When do the charges 3 and −5 bind the state (0,0,0)?

An electron in ℝ³ has H = −½Δ − 3/r_A + 5/r_B in atomic units, with A and B fixed R apart. In ξ = (r_A+r_B)/R and η = (r_B−r_A)/R, that state has axial angular momentum m = 0, no node in ξ and no node in η. We enclose the critical distance R* beyond which its energy E is negative.

Bounds are rounded outwards (lower ones down, upper ones up). Gaps and percentages come from the printed bounds, and the last table's shares are rounded down.

Far apart it is A's n = 1 parabolic state with n₁ = 0 and n₂ = 0, and E ≈ −9/2 + 5/R, whose first two terms cancel at R = 10/9. By scaling, a level once bound stays so as R grows. At zero energy, 2r_Ar_B·H splits into X = −∂(ξ²−1)∂ + 2Rξ and Y = −∂(1−η²)∂ − 8Rη. The state is bound exactly when X's lowest eigenvalue α and Y's lowest β have α + β < 0.
Put κ² = 4R and x = κ(ξ−1). Expand in Laguerre functions, f = e^(−x/2) Σ cₖLₖ(x). X is the diagonal κ(2k+1) + κ²/2 + ¼, plus D†D with D = x d/dx + ½. D†D is a sum of squares, Σ ¼[k·cₖ₋₁ − (k+1)cₖ₊₁]². On series Σ (2l+1)uₗPₗ(η) of Legendre polynomials, Y has the form Σ [(2l+1)(l²+l−8R)uₗ² + 8R(l+1)(uₗ−uₗ₊₁)²]. Dropping squares lowers every eigenvalue, setting coefficients to zero raises it, and the negative pivots of Gaussian elimination count a form's negative eigenvalues. Forms are shown rounded, but their pivots come from the exact ones.

Take κ = 1.95, so R = 0.950625, and drop the squares that reach k ≥ 3 or l ≥ 4. X − 4.3 leaves a tail ≥ 11.5 and
−0.1988c₀² + 3.701c₁² + 7.601c₂² + 0.25c₁² + 0.25(c₀ − 2c₂)²,
with the pivots 0.0513 (c₀), 3.95 (c₁), 3.72 (c₂), so α ≥ 4.3. Y + 4.3 leaves a tail ≥ 16.6 and this matrix:
l | diagonal | to l+1 | pivot
0 | 4.3 | −7.605 | 4.30
1 | 18.9 | −15.21 | 5.45
2 | 51.5 | −22.82 | 9.05
3 | 83.68 | – | 26.2
With no negative pivot, β ≥ −4.3, so R* ≥ 0.950625.

Take κ = 2, so R = 1, and zero the coefficients with k ≥ 3 or l ≥ 4. X − 4.49 leaves the form
−0.24c₀² + 3.76c₁² + 7.76c₂² + 0.25c₁² + 0.25(c₀ − 2c₂)² + 0.25(2c₁)² + 0.25(3c₂)²,
with the pivots 0.0100 (c₀), 5.01 (c₁), −14.0 (c₂), so α < 4.49. Y + 4.49 leaves this matrix:
l | diagonal | to l+1 | pivot
0 | 4.49 | −8 | 4.49
1 | 19.47 | −16 | 5.22
2 | 52.45 | −24 | 3.37
3 | 115.4 | – | −55.4
With one negative pivot, β < −4.49, so R* < 1.

With R tuned, longer cuts close in on R*:
Laguerre terms | Legendre terms | R* ≥ | R* < | gap/R* | time
2 | 2 | 0.49 | 1.48 | 100% | 3 ms
2 | 3 | 0.80 | 1.03 | 23% | 3 ms
3 | 4 | 0.974 | 0.987 | 1.3% | 4 ms
3 | 5 | 0.9834 | 0.9857 | 0.23% | 4 ms
4 | 5 | 0.9834 | 0.9857 | 0.23% | 5 ms
6 | 5 | 0.98507 | 0.98542 | 0.036% | 7 ms
9 | 6 | 0.9853774 | 0.9853812 | 0.00039% | 9 ms
9 | 7 | 0.98538044 | 0.98538093 | 5.0×10⁻⁵% | 10 ms
The estimate 10/9 was 13% too large.

Past 0.985, separation at E < 0 encloses the energy:
R | E | share of −9/2, at least | large-R series
1.1 | [−0.343, −0.342] | 7.6% | 0.0455
1.3 | [−0.866, −0.865] | 19% | −0.654
1.6 | [−1.48, −1.47] | 32% | −1.38
2 | [−2.05, −2.04] | 45% | −2.00
3 | [−2.85, −2.84] | 63% | −2.83
4.9 | [−3.49, −3.48] | 77% | −3.48